Entropy of a five-state model with exclusions up to second neighbours on the square lattice

Each site of the infinite square lattice is in one of the states a, b, c, d, e. Horizontal, vertical and diagonal neighbours may not form the pairs bb, cc, cd, ce, dd, de or ee, in either order. All allowed configurations have weight 1. Bound κ = lim Z^(1/N), where Z sums these weights on a rectangle of N sites with free boundaries. The entropy per site is ln κ.

Bounds are rounded outwards (lower ones down, upper ones up), and the gaps between them come from the printed numbers.

Let λₙ and μₙ be the growth factors of Z per row on an open strip and on a cylinder, with rows of n sites. Building Z column by column instead uses a matrix S that is symmetric, because the weights are mirror symmetric. Rayleigh's principle for S, with half of a strip as trial vector, gives κ^(n−m) ≥ λₙ/λₘ for odd m < n, and tr Sⁿ gives κⁿ ≤ μₙ for even n (Calkin–Wilf).

Each growth factor is the top eigenvalue of a transfer matrix T. Rows equivalent under spatial symmetry, exchanging d with e or exchanging c with d form one class, as do those joined by a slash, which continue alike. Entry (i, j) sums the weights of all rows of class j that can follow one of class i. Rows that are forbidden, or that nothing can follow, are left out.

Strip of 1, on a, b, c: T = [1 1 3; 1 0 3; 1 1 0] has the characteristic factor x³ − x² − 7x − 3, so λ₁ ≈ 3.3539.
Strip of 2, on aa, ab, ac, bc: T = [1 2 6 6; 1 0 6 0; 1 2 0 0; 1 0 0 0] has the characteristic factor x⁴ − x³ − 26x² − 12x + 72, so λ₂ ≈ 5.6089. Closing it changes nothing, so μ₂ = λ₂.
Strip of 3, on aaa, aab, aac, aba/bab, abc, aca/cac/cad, acb, bac, bcb/cbc/cbd: T = [1 2 6 2 6 12 6 6 12; 1 1 6 0 0 12 3 3 0; 1 2 3 2 3 0 0 3 0; 1 0 6 0 0 12 0 0 0; 1 0 3 0 0 0 0 0 0; 1 2 0 2 0 0 0 0 0; 1 1 0 0 0 0 0 0 0; 1 1 3 0 0 0 0 3 0; 1 0 0 0 0 0 0 0 0] maps (187, 119, 84, 93, 33, 46, 23, 54, 14) to (2495, 1593, 1124, 1243, 439, 611, 306, 720, 187), so 611/46 ≤ λ₃ ≤ 1593/119. Numerically, λ₃ ≈ 13.350.
Cylinder of 3, on aaa, aab, aac, abc: T = [1 3 9 18; 1 0 9 0; 1 3 0 0; 1 0 0 0] maps (55, 28, 18, 7) to (427, 217, 139, 55), so 139/18 ≤ μ₃ ≤ 55/7. Numerically, μ₃ ≈ 7.7562.
Strip of 4, on aaaa, aaab, aaac, aaba, aabc, aaca, aacb, abab/baab, abac, abca, abcb/bacb, acab, acac/acad/caac/caad, acbc/acbd/cabc/cabd, baac, babc, bcac/bcad, bcbc/bcbd: T = [1 2 6 2 6 6 6 3 6 6 12 6 27 36 6 6 18 18; 1 1 6 1 3 6 3 0 3 3 0 3 27 18 3 0 9 0; 1 2 3 2 3 3 3 3 3 3 6 3 0 0 3 3 0 0; 1 1 6 0 0 6 3 0 0 0 0 3 27 0 3 0 9 0; 1 1 3 0 0 3 3 0 0 0 0 0 0 0 0 0 0 0; 1 2 3 2 3 0 0 3 3 0 0 0 0 0 3 3 0 0; 1 1 3 1 3 0 0 0 0 0 0 0 0 0 0 0 0 0; 1 0 6 0 0 6 0 0 0 0 0 0 27 0 0 0 0 0; 1 1 3 0 0 3 0 0 0 0 0 3 0 0 3 0 0 0; 1 1 3 0 0 0 0 0 0 0 0 0 0 0 3 0 0 0; 1 0 3 0 0 0 0 0 0 0 0 0 0 0 0 0 0 0; 1 1 3 1 0 0 0 0 3 0 0 0 0 0 3 0 0 0; 1 2 0 2 0 0 0 3 0 0 0 0 0 0 0 0 0 0; 1 1 0 0 0 0 0 0 0 0 0 0 0 0 0 0 0 0; 1 1 3 1 0 3 0 0 3 3 0 3 0 0 3 0 0 0; 1 0 3 0 0 3 0 0 0 0 0 0 0 0 0 0 0 0; 1 1 0 1 0 0 0 0 0 0 0 0 0 0 0 0 0 0; 1 0 0 0 0 0 0 0 0 0 0 0 0 0 0 0 0 0] maps (208, 129, 85, 104, 34, 63, 31, 79, 41, 29, 18, 38, 35, 13, 53, 25, 17, 8) to (5384, 3339, 2216, 2689, 874, 1625, 798, 2041, 1054, 751, 463, 978, 911, 337, 1368, 652, 441, 208), so 874/34 ≤ λ₄ ≤ 652/25. Numerically, λ₄ ≈ 25.897.
Cylinder of 4, on aaaa, aaab, aaac, aabc, abab, abac, abcb, acac/acad, acbc/acbd, bcbc/bcbd: T = [1 4 12 24 2 12 12 18 36 18; 1 1 12 6 0 3 0 18 9 0; 1 4 3 6 2 3 3 0 0 0; 1 1 3 3 0 0 0 0 0 0; 1 0 12 0 0 0 0 18 0 0; 1 1 3 0 0 3 0 0 0 0; 1 0 3 0 0 0 0 0 0 0; 1 4 0 0 2 0 0 0 0 0; 1 1 0 0 0 0 0 0 0 0; 1 0 0 0 0 0 0 0 0 0] maps (245, 125, 75, 34, 96, 34, 23, 46, 18, 12) to (5029, 2566, 1537, 697, 1973, 697, 470, 937, 370, 245), so 937/46 ≤ μ₄ ≤ 370/18. Numerically, μ₄ ≈ 20.497.

Each eigenvalue lies between a Rayleigh quotient and the largest ratio (Tv)ᵢ/vᵢ of a positive vector (Collatz–Wielandt), and what follows uses those enclosures unrounded, or the exact values. The table takes the best m, and gives the least gap so far in ln κ over the entropy, Δ ≈ 0.74 per site. The time at n = 5 includes finding μ₅.
n | m | κ ≥ | κ ≤ | gap/Δ | time
2 | 1 | 1.6723 | 2.3684 | 47% | <0.01 s
3 | 1 | 1.9950 | – | 23% | <0.01 s
4 | 1 | 1.9765 | 2.1278 | 8.7% | 0.01 s
5 | 3 | 2.0574 | – | 4.5% | 0.04 s
6 | 3 | 2.0485 | 2.0961 | 2.5% | 0.3 s
7 | 5 | 2.0764 | – | 1.3% | 0.6 s
8 | 5 | 2.0720 | 2.0893 | 0.84% | 12 s

Parity matters here: λ₃/λ₂ = 2.380 exceeds κ and μ₃^(1/3) = 1.979 is below κ. The trial vector may also weight the states a, b, c, d, e along each side of the strip: (6, 3, 2, 2, 2) lifts √(λ₃/λ₁) from 1.9950 to 2.0810, and (2, 1, 0, 1, 1) lifts √(λ₅/λ₃) from 2.0574 to 2.0862.

Altogether 2.0862 ≤ κ ≤ 2.0893, so 0.7353 ≤ ln κ ≤ 0.7369. With activities exp(∓0.2) for state a, μ₈ gives κ ≤ 1.8189 and κ ≤ 2.4061. By convexity, with κ ≥ 2.0862, its share ρ of the sites obeys 0.685 ≤ ρ ≤ 0.714.